Counting the levels of NC¹²⁺ under −2.88 at R = 5

An electron in ℝ³ has H = −½Δ − 7/r_A − 6/r_B in atomic units, with A and B fixed 5 apart. How many states, not counting spin, lie below E = −2.88?

Intervals for energies are rounded outwards (lower ends down, upper ends up). The percentage comes from the printed numbers.

The united atom, of charge 13, has n < 65/12 there, or 1 + 4 + 9 + 16 + 25 = 55 states. Separate atoms, each shifted by the other charge over R, have 1 + 4 + 9 = 14 on A under −42/25 and 1 + 4 + 9 = 14 on B under −37/25. The classical phase space holds 31.8. None of this is a proof.

With ξ = (r_A+r_B)/5, η = (r_B−r_A)/5 and axial angular momentum ±m, 2r_Ar_B(H + 2.88) splits into
X = −∂(ξ²−1)∂ + m²/(ξ²−1) + 36(ξ²−1) − 65ξ and Y = −∂(1−η²)∂ + m²/(1−η²) + 36(1−η²) − 5η.
Its positive prefactor keeps the number of negative directions, so each pair of eigenvalues with αᵢ + βⱼ < 0 is one level under −2.88, whose united-atom name has l = j+m and n = i+l+1. On Laguerre and Legendre series X and Y are diagonal plus squares. Dropping all squares gives αᵢ ≥ 12(2i+m+1) − m²/4 − 12805/144 and βⱼ ≥ l(l+1) − 5. Keeping the squares among the first N and L coefficients raises these floors, and setting the other coefficients to zero gives ceilings. That brackets the number of levels at each m:
N | L | m=0 | m=1 | m=2 | m≥3 | states | time
0 | 0 | 0–26 | 0–17 | 0–11 | 0–8 | 0–98 | 1 ms
2 | 3 | 6–21 | 5–15 | 2–7 | 0–2 | 20–69 | 5 ms
3 | 5 | 11–18 | 6–10 | 3–4 | 0 | 29–46 | 7 ms
4 | 7 | 13–15 | 7 | 3 | 0 | 33–35 | 8 ms
5 | 9 | 13 | 7 | 3 | 0 | 33 | 10 ms

Here are the eigenvalues, each certified to a unit in its last place, and the last β with which each α has a negative sum. All of them grow with m, so the first empty m ends the list.
m = 0: α = −58.6, −41.3, −19.0, 7.0, …; β = 6.4, 15.5, 26.6, 33.0, 40.5, 49.4, 61.0, …. −58.6 pairs up to 49.4 (1sσ to 6hσ); −41.3 pairs up to 40.5 (2sσ to 6gσ); −19.0 pairs up to 15.5 (3sσ, 4pσ).
m = 1: α = −51.4, −31.2, −6.9, …; β = 17.7, 25.7, 34.7, 40.7, 49.9, 61.3, …. −51.4 pairs up to 49.9 (2pπ to 6hπ); −31.2 pairs up to 25.7 (3pπ, 4dπ).
m = 2: α = −43.7, −21.1, …; β = 29.0, 35.6, 42.9, 51.1, …. −43.7 pairs up to 42.9 (3dδ to 5gδ).
m = 3: α = −35.7, …; β = 40.0, …. No sum is negative.
That makes exactly 13 + 2×(7 + 3) = 33 states.

Compared with the united atom, 6hπ, 6hσ and 6gσ have sunk below −2.88 while 15 levels have risen above −2.88. The last level in is 6gσ, in [−2.923, −2.922], and the first out is 5fπ, in [−2.721, −2.720]. Phase space was 3.6% too low.

At R = 2.5, X's last terms become 9(ξ²−1) − 32.5ξ, and Y's 9(1−η²) − 2.5η.
m = 0: α = −34.3, −26.8, −15.8, −1.5, …; β = 2.9, 6.8, 11.1, 16.7, 24.6, 34.6, …. −34.3 pairs up to 24.6 (1sσ to 5gσ); −26.8 pairs up to 24.6 (2sσ to 6gσ); −15.8 pairs up to 11.1 (3sσ to 5dσ).
m = 1: α = −32.9, −22.6, −9.6, 6.2, …; β = 8.0, 11.4, 17.0, 24.8, 34.7, …. −32.9 pairs up to 24.8 (2pπ to 5gπ); −22.6 pairs up to 17.0 (3pπ to 5fπ); −9.6 pairs up to 8.0 (4pπ).
m = 2: α = −30.8, −18.3, −3.5, …; β = 13.3, 17.9, 25.4, 35.1, …. −30.8 pairs up to 25.4 (3dδ to 5gδ); −18.3 pairs up to 17.9 (4dδ, 5fδ).
m = 3: α = −28.1, −13.9, …; β = 19.8, 26.4, 35.8, …. −28.1 pairs up to 26.4 (4fφ, 5gφ).
m = 4: α = −25.2, …; β = 28.1, …. No sum is negative.
That makes exactly 13 + 2×(8 + 5 + 2) = 43 states. From R = 5, the list gains 4fφ, 4dδ, 4pπ, 5gφ, 5fδ, 5fπ and 5dσ but loses 6hπ and 6hσ.

At R = 10, X's last terms become 144(ξ²−1) − 130ξ, and Y's 144(1−η²) − 10η.
m = 0: α = −110.9, −69.8, −24.1, 25.5, …; β = 13.4, 32.5, 58.0, 75.2, 97.6, 112.3, …. −110.9 pairs up to 97.6 (1sσ to 5gσ); −69.8 pairs up to 58.0 (2sσ to 4dσ); −24.1 pairs up to 13.4 (3sσ).
m = 1: α = −91.5, −48.0, −0.3, …; β = 36.8, 55.0, 79.1, 95.1, …. −91.5 pairs up to 79.1 (2pπ to 4fπ); −48.0 pairs up to 36.8 (3pπ).
m = 2: α = −72.0, −26.2, …; β = 60.1, 77.4, …. −72.0 pairs up to 60.1 (3dδ).
m = 3: α = −52.2, …; β = 83.4, …. No sum is negative.
That makes exactly 9 + 2×(4 + 1) = 19 states. From R = 5, the list loses 4fδ, 4dπ, 4pσ, 5gδ, 5gπ, 5fσ, 6hπ, 6hσ and 6gσ.